Three-index conditions on a few orbitals: HCCl⁺, (7e, 7o)

The model geometry is Cs, with these bond lengths in Å: C–Cl 1.55; C–H 1.11. Angle: H–C–Cl 132°. H is the Coulomb Hamiltonian of 7 electrons in the 7 natural orbitals of a ²A′ CASSCF/cc-pVDZ solution, with 8 inner orbitals (7 a′, 1 a″) kept full. This finite model is defined by its integrals in double precision, and its lower bounds say nothing about the continuum.

Orbitals (Cs labels; main atomic weights):
1 (a′): σ(C–H); C 2s 42%, H 1s 33%
2 (a′): σ(C–Cl); Cl 3p 55%, C 2p 32%
3 (a″): π(C–Cl); Cl 3p 75%, C 2p 24%
4 (a′): on C; C 2p 73%, C 2s 16%
5 (a″): π*(C–Cl); C 2p 71%, Cl 3p 24%
6 (a′): σ*(C–Cl); Cl 3p 35%, C 2p 26%, C 2s 20%
7 (a′): σ*(C–H); H 1s 56%, C 2p 28%

The determinant Φ with occupations |2221000⟩ and unpaired spins up lies at −497.5151 hartree. E is H's lowest doublet eigenvalue, in millihartree (mEh) from there, and −E will be called the correlation energy. On which orbitals must T1 and T2′ be imposed to mend the DQG lower bound?

Energy bounds are rounded outwards (lower ones down, upper ones up). The gaps and percentages that follow come from the printed numbers.

⟨H⟩ is linear in the one- and two-electron density matrices (the moments), so its minimum under conditions that every state obeys is a lower bound, here certified in interval arithmetic. The minimizing moments are called the optimum. With annihilators a, occupations n = a†a and their total N, ⟨B†B⟩ ≥ 0 for any linear combination B of monomials aa (D), a†a† (Q) or a†a (G). For aaa (T1) or a†aa (T2), the three-electron terms cancel in ⟨B†B + BB†⟩ ≥ 0. T2′ is ⟨B†B + CC†⟩ ≥ 0, where C is of type a†aa and B adds single annihilators to it. With S_z = S = 1/2, the sum rules are ⟨X(N↑ − 4)⟩ = ⟨X(N↓ − 3)⟩ = ⟨XS₊⟩ = 0 for X = 1 or a†a.

Full CI (404 ²A′ functions) gives a state Ψ with the leading weights |2221000⟩ 0.947, |2201200⟩ 0.014, |2111110⟩ 0.011, |2211100⟩ 0.0044, |0221002⟩ 0.0043, |2021020⟩ 0.0038 and occupations 1.980, 1.972, 1.949, 0.999, 0.055, 0.027, 0.018. Ψ proves E ≤ −73.441 and is numerically exact, so a lower bound's gap to that is its own slack. DQG gives E ≥ −84.53 in 0.8 s, a gap of 11.089 mEh, or 15% of the correlation energy.

Restricted to k orbitals, T1 and T2′ are matrices with one row for each operator, or C(2k,3) + 2k C(2k,2) + 2k rows. The DQG optimum, with (uncertified) occupations 1.973, 1.968, 1.938, 0.997, 0.069, 0.031, 0.023, violates them by over 10⁻⁵ on 6 of the 21 pairs, 29 of the 35 triples and 35 of the 35 quadruples of orbitals. An eigenvalue is the least value of a condition's mean square over B with coefficients of norm 1. Each line below adds the conditions on one of the most violated sets to DQG, or on all sets of a size at once, as separate matrices.
orbitals | rows | lowest eigenvalue | E ≥ | DQG gap closed
{1,2} | 32 | −0.0018 | −84.50 | 0.3%
{1,5} | 32 | −0.0016 | −84.51 | 0.2%
{1,2,5} | 116 | −0.0038 | −84.36 | 1.5%
{1,2,7} | 116 | −0.0038 | −84.16 | 3.3%
{1,5,7} | 116 | −0.0033 | −84.37 | 1.4%
{1,2,4,7} | 288 | −0.0063 | −83.25 | 12%
{1,2,4,5} | 288 | −0.0058 | −84.09 | 4.0%
{1,4,6,7} | 288 | −0.0055 | −83.27 | 11%
{1,2,4,6} | 288 | −0.0054 | −83.50 | 9.3%
all pairs | 672 | – | −84.47 | 0.5%
all triples | 4060 | – | −83.68 | 7.7%

Now grow the best of those quadruples, 1 [σ(C–H)], 2 [σ(C–Cl)], 4 [on C] and 7 [σ*(C–H)], by adding each time the orbital that exposes the lowest eigenvalue. The DQG optimum violates T1 on the set. Take B₁ = a₇↑a₄↑a₂↑ and B₂ = a₇↑a₄↑a₁↑ (braces are anticommutators).
rounded mean of | Ψ | DQG
{B₁†, B₁} = n₂↑n₄↑n₇↑ + (1−n₂↑)(1−n₄↑)(1−n₇↑) = 1 − n₂↑ − n₄↑ − n₇↑ + n₂↑n₄↑ + n₂↑n₇↑ + n₄↑n₇↑ | 0.0065 | 0.0031
{B₂†, B₂} = n₁↑n₄↑n₇↑ + (1−n₁↑)(1−n₄↑)(1−n₇↑) | 0.0019 | 0.0009
{B₁†, B₂} = [n₄↑n₇↑ − (1−n₄↑)(1−n₇↑)]a†₂↑a₁↑ = −(1 − n₄↑ − n₇↑)a†₂↑a₁↑ | −0.0029 | −0.0031
In the last column the cross term's size exceeds the Cauchy–Schwarz limit √(0.0031×0.0009) = 0.0017. For B = B₁ + B₂, ⟨B†B + BB†⟩ = 0.0031 + 0.0009 − 2×0.0031 = −0.0022, against 0.0026 in Ψ.
The DQG optimum violates T2′ on the set. Take B₁ = a†₄↓a₇↑a₂↑ and B₂ = a†₇↓a₇↑a₂↑.
rounded mean of | Ψ | DQG
{B₁†, B₁} = n₂↑(1−n₄↓)n₇↑ + (1−n₂↑)n₄↓(1−n₇↑) = n₄↓ − n₂↑n₄↓ + n₂↑n₇↑ − n₄↓n₇↑ | 0.0073 | 0.0041
{B₂†, B₂} = n₂↑n₇↑(1−n₇↓) + (1−n₂↑)(1−n₇↑)n₇↓ | 0.0022 | 0.0007
{B₁†, B₂} = −[n₂↑n₇↑ − (1−n₂↑)(1−n₇↑)]a†₇↓a₄↓ = (1 − n₂↑ − n₇↑)a†₇↓a₄↓ | 0.0013 | 0.0034
In the last column the cross term's size exceeds the Cauchy–Schwarz limit √(0.0041×0.0007) = 0.0017. For B = B₁ − B₂, ⟨B†B + BB†⟩ = 0.0041 + 0.0007 − 2×0.0034 = −0.0020, against 0.0069 in Ψ. With 288 rows on {1,2,4,7} (0.8 s), E ≥ −83.25: 12% of the DQG gap is closed.

Adding orbital 3, 5 or 6 would expose an eigenvalue of −0.0032, −0.0025 or −0.0070, so 6 [σ*(C–Cl)] is next. The previous optimum violates T1 on the enlarged set. Take B₁ = a₆↑a₄↑a₂↑ and B₂ = a₇↑a₂↑a₁↑.
rounded mean of | Ψ | optimum
{B₁†, B₁} = n₂↑n₄↑n₆↑ + (1−n₂↑)(1−n₄↑)(1−n₆↑) = 1 − n₂↑ − n₄↑ − n₆↑ + n₂↑n₄↑ + n₂↑n₆↑ + n₄↑n₆↑ | 0.0017 | 0.0009
{B₂†, B₂} = n₁↑n₂↑n₇↑ + (1−n₁↑)(1−n₂↑)(1−n₇↑) | 0.0012 | 0.0002
{B₁†, B₂} = −[n₂↑ + (1−n₂↑)]a†₄↑a†₆↑a₇↑a₁↑ = −a†₄↑a†₆↑a₇↑a₁↑ | 0.0008 | 0.0017
In the last column the cross term's size exceeds the Cauchy–Schwarz limit √(0.0009×0.0002) = 0.0004. For B = B₁ − B₂, ⟨B†B + BB†⟩ = 0.0009 + 0.0002 − 2×0.0017 = −0.0023, against 0.0013 in Ψ.
The previous optimum violates T2′ on the enlarged set. Take B₁ = a†₁↑a₇↓a₂↓, B₂ = a†₁↑a₄↓a₂↓ and B₃ = a†₁↑a₆↓a₂↓.
rounded mean of | Ψ | optimum
{B₁†, B₁} = (1−n₁↑)n₂↓n₇↓ + n₁↑(1−n₂↓)(1−n₇↓) = n₁↑ − n₁↑n₂↓ − n₁↑n₇↓ + n₂↓n₇↓ | 0.0171 | 0.0146
{B₂†, B₂} = (1−n₁↑)n₂↓n₄↓ + n₁↑(1−n₂↓)(1−n₄↓) | 0.0126 | 0.0107
{B₃†, B₃} = (1−n₁↑)n₂↓n₆↓ + n₁↑(1−n₂↓)(1−n₆↓) | 0.0036 | 0.0014
{B₁†, B₂} = [(1−n₁↑)n₂↓ − n₁↑(1−n₂↓)]a†₇↓a₄↓ = −(n₁↑ − n₂↓)a†₇↓a₄↓ | −0.0017 | −0.0020
{B₁†, B₃} = [(1−n₁↑)n₂↓ − n₁↑(1−n₂↓)]a†₇↓a₆↓ = −(n₁↑ − n₂↓)a†₇↓a₆↓ | 0.0043 | 0.0046
{B₂†, B₃} = [(1−n₁↑)n₂↓ − n₁↑(1−n₂↓)]a†₄↓a₆↓ = −(n₁↑ − n₂↓)a†₄↓a₆↓ | 0.0022 | 0.0038
For B = B₁ + B₂ − 2B₃, the last column gives ⟨B†B + BB†⟩ = 0.0146 + 0.0107 + 4×0.0014 − 2×0.0020 − 4×0.0046 − 4×0.0038 = −0.0067, against 0.0147 in Ψ. With 580 rows on {1,2,4,6,7} (3.1 s), E ≥ −78.86: 51% of the DQG gap is closed.

Adding orbital 3 or 5 would expose an eigenvalue of −0.0036 or −0.0034, so 3 [π(C–Cl)] is next. The previous optimum violates T1 on the enlarged set. For B = a₆↑a₃↓a₂↑, {B†, B} = n₂↑n₃↓n₆↑ + (1−n₂↑)(1−n₃↓)(1−n₆↑) = 1 − n₂↑ − n₃↓ − n₆↑ + n₂↑n₃↓ + n₂↑n₆↑ + n₃↓n₆↑ has the mean 0.0029 in Ψ, but −0.0012 in that optimum.
The previous optimum violates T2′ on the enlarged set. Take B₁ = a†₁↓a₇↑a₃↑ and B₂ = a†₃↓a₇↑a₁↑.
rounded mean of | Ψ | optimum
{B₁†, B₁} = (1−n₁↓)n₃↑n₇↑ + n₁↓(1−n₃↑)(1−n₇↑) = n₁↓ − n₁↓n₃↑ − n₁↓n₇↑ + n₃↑n₇↑ | 0.0301 | 0.0292
{B₂†, B₂} = n₁↑(1−n₃↓)n₇↑ + (1−n₁↑)n₃↓(1−n₇↑) | 0.0024 | −0.0001
{B₁†, B₂} = −[n₇↑ + (1−n₇↑)]a†₃↑a†₃↓a₁↓a₁↑ = −a†₃↑a†₃↓a₁↓a₁↑ | −0.0039 | −0.0056
The last column's −0.0001 for B₂ is already impossible, and the cross term makes it worse. For B = B₁ + 4B₂, ⟨B†B + BB†⟩ = 0.0292 − 16×0.0001 − 8×0.0056 = −0.0172, against 0.0373 in Ψ. With 1,024 rows on {1,2,3,4,6,7} (2.9 s), E ≥ −77.59: 63% of the DQG gap is closed.

Orbital 5 [π*(C–Cl)] comes last. With 1,652 rows on {1,2,3,4,5,6,7} (9.7 s), E ≥ −73.735: 97% of the DQG gap is closed, and 0.294 mEh (0.40% of the correlation energy) is left.

So 5 of the 7 orbitals, with 35% of the rows, bring 53% of what all 7 gain.